Spin conditions in density-matrix bounds: HBF with B–F at 2.6 Å, (5e, 5o)

The model geometry is Cs, with these bond lengths in Å: B–F 1.30; B–H 1.22. Angle: H–B–F 121°. From there B–F is set to 2.6 Å, the pieces moving rigidly. H is the Coulomb Hamiltonian of 5 electrons in the 5 natural orbitals of a ²A′ CASSCF/cc-pVDZ solution, with 5 inner orbitals (5 a′) kept full. This finite model is defined by its integrals in double precision, and its lower bounds say nothing about the continuum.

Orbitals (Cs labels; main atomic weights; outer means beyond the valence shells):
1 (a″): F 2pπ
2 (a′): σ(B–F); F 2p 38%, B 2s 33%
3 (a′): σ*(B–F); F 2p 48%, B 2p 31%
4 (a′): σ*(B–F); B 2p 80%, F 2p 14%
5 (a″): outer F p

The determinant Φ with occupations |22100⟩ and unpaired spins up lies at −124.4311 hartree. E is H's lowest doublet eigenvalue, in millihartree (mEh) from there, and −E will be called the correlation energy. How much does each way of imposing the spin tighten the lower bound, and can the bounds order the doublet and the quartet of this H?

Energy bounds are rounded outwards (lower ones down, upper ones up). The gaps and percentages that follow come from the printed numbers.

⟨H⟩ is linear in the one- and two-electron density matrices (the moments), so its minimum under conditions that every state obeys is a lower bound, here certified in interval arithmetic. The minimizing moments are called the optimum. With annihilators a, occupations n = a†a and their total N, ⟨B†B⟩ ≥ 0 for any linear combination B of monomials aa (D), a†a† (Q) or a†a (G). For aaa (T1) or a†aa (T2), the three-electron terms cancel in ⟨B†B + BB†⟩ ≥ 0. T2′ is ⟨B†B + CC†⟩ ≥ 0, where C is of type a†aa and B adds single annihilators to it.

Full CI (39 ²A′ functions) gives a state Ψ with the leading weights |22100⟩ 0.840, |21110⟩ 0.098, |20120⟩ 0.037, |20210⟩ 0.011, |21020⟩ 0.0048, |02102⟩ 0.0026 and occupations 1.990, 1.797, 1.007, 0.196, 0.010. Ψ proves E ≤ −105.040 and is numerically exact, so a lower bound's gap to that is its own slack. The lowest quartet (⁴A′, led by |21110⟩ 0.996, |01112⟩ 0.0034) is at most −10.596 and the lowest sextet (⁶A′, led by |11111⟩ 1.00) is at most 1267.7.

With only ⟨X(N − 5)⟩ = 0, for X = 1 or a†a, every spin is admitted. ⟨X(S_z − 1/2)⟩ = 0 admits every S ≥ 1/2. ⟨S²⟩ = 3/4 can also be put on spin-averaged moments. One can also fix ⟨S²⟩ together with any S_z of the doublet. In the top component, S_z = 1/2, which is Ψ's and has 3 ↑ and 2 ↓ electrons, ⟨S₋S₊⟩ = 3/4 − 1/2×3/2 = 0, so ⟨XS₊⟩ = 0 as well.

Lower bounds on E, with gaps over the correlation energy:
imposed | moments | DQG | DQG+T1 | DQG+T1+T2′ | seconds | ⟨S²⟩ at DQG
no spin | 106 | −111.37 (6.0%) | −106.301 (1.2%) | −105.194 (0.15%) | 0.04/0.07/0.2 | 0.55
S², averaged | 106 | −110.22 (4.9%) | −106.301 (1.2%) | −105.194 (0.15%) | 0.05/0.07/0.2 | 0.75
S_z = 1/2 alone | 249 | −106.820 (1.7%) | −105.689 (0.62%) | −105.076 (0.034%) | 0.06/0.1/0.5 | 0.75
S², S_z = 1/2, S₊ | 249 | −106.805 (1.7%) | −105.628 (0.56%) | −105.073 (0.031%) | 0.09/0.2/0.7 | 0.75

The top component closes 66% of the averaged DQG gap.

Even in the top component, the DQG optimum violates T1, for example on orbitals 1 [F 2pπ], 3, 4 [σ*(B–F)] and 5 [outer F p]. Take B₁ = a₅↓a₄↑a₁↑ and B₂ = a₅↑a₃↓a₁↑ (braces are anticommutators).
rounded mean of | Ψ | DQG
{B₁†, B₁} = n₁↑n₄↑n₅↓ + (1−n₁↑)(1−n₄↑)(1−n₅↓) = 1 − n₁↑ − n₄↑ − n₅↓ + n₁↑n₄↑ + n₁↑n₅↓ + n₄↑n₅↓ | 0.0019 | 0.0022
{B₂†, B₂} = n₁↑n₃↓n₅↑ + (1−n₁↑)(1−n₃↓)(1−n₅↑) | 0.0002 | −0.0001
{B₁†, B₂} = [n₁↑ + (1−n₁↑)]a†₄↑a†₅↓a₅↑a₃↓ = a†₄↑a†₅↓a₅↑a₃↓ | −0.0004 | −0.0014
The last column's −0.0001 for B₂ is already impossible, and the cross term makes it worse. For B = B₁ + 2B₂, ⟨B†B + BB†⟩ = 0.0022 − 4×0.0001 − 4×0.0014 = −0.0038, against 0.0011 in Ψ. Alone, this 2×2 block gives E ≥ −106.774, closing 1.8% of the gap.

There too, the DQG optimum violates T2, for example on orbitals 1 [F 2pπ], 2 [σ(B–F)], 4 [σ*(B–F)] and 5 [outer F p]. Take B₁ = a†₄↑a₅↑a₁↑ and B₂ = a†₅↓a₅↑a₂↓.
rounded mean of | Ψ | DQG
{B₁†, B₁} = n₁↑(1−n₄↑)n₅↑ + (1−n₁↑)n₄↑(1−n₅↑) = n₄↑ − n₁↑n₄↑ + n₁↑n₅↑ − n₄↑n₅↑ | 0.0003 | 0.0003
{B₂†, B₂} = n₂↓n₅↑(1−n₅↓) + (1−n₂↓)(1−n₅↑)n₅↓ | 0.0013 | 0.0003
{B₁†, B₂} = −[n₅↑ + (1−n₅↑)]a†₁↑a†₅↓a₄↑a₂↓ = −a†₁↑a†₅↓a₄↑a₂↓ | 0.0003 | 0.0008
In the last column the cross term's size exceeds the Cauchy–Schwarz limit √(0.0003×0.0003) = 0.0003. For B = B₁ − B₂, ⟨B†B + BB†⟩ = 0.0003 + 0.0003 − 2×0.0008 = −0.0010, against 0.0010 in Ψ. Alone, this 2×2 block gives E ≥ −106.795, closing 0.6% of the gap.

With averaged moments, the DQG optimum violates T1, for example on orbitals 2 [σ(B–F)] and 3, 4 [σ*(B–F)]. Take B₁ = a₄↑a₃↑a₂↓ and B₂ = a₄↑a₂↓a₂↑.
rounded mean of | averaged Ψ | DQG
{B₁†, B₁} = n₂↓n₃↑n₄↑ + (1−n₂↓)(1−n₃↑)(1−n₄↑) = 1 − n₂↓ − n₃↑ − n₄↑ + n₂↓n₃↑ + n₂↓n₄↑ + n₃↑n₄↑ | 0.017 | 0.011
{B₂†, B₂} = n₂↑n₂↓n₄↑ + (1−n₂↑)(1−n₂↓)(1−n₄↑) | 0.006 | 0.000
{B₁†, B₂} = −[n₂↓n₄↑ − (1−n₂↓)(1−n₄↑)]a†₃↑a₂↑ = (1 − n₂↓ − n₄↑)a†₃↑a₂↑ | −0.008 | −0.013
In the last column B₂ has a mean square of about zero, which by Cauchy–Schwarz leaves no room for such a cross term. For B = B₁ + B₂, ⟨B†B + BB†⟩ = 0.011 + 0.000 − 2×0.013 = −0.015, against 0.007 in the averaged Ψ.

The quartet is bounded with averaged moments and ⟨S²⟩ = 15/4. With the top component's bounds and the two trial energies, that encloses its height above the doublet.
conditions | quartet ≥ | at least | at most
DQG | −12.085 | −12.085 − (−105.040) = 92.955 | −10.596 − (−106.805) = 96.209
DQG+T1 | −10.921 | −10.921 − (−105.040) = 94.119 | −10.596 − (−105.628) = 95.032
DQG+T1+T2′ | −10.599 | −10.599 − (−105.040) = 94.441 | −10.596 − (−105.073) = 94.477
DQG proves that the doublet is the lower of the two in these orbitals, and the last rung pins the splitting to a width of 0.036, or 0.038% of the trial energies' difference.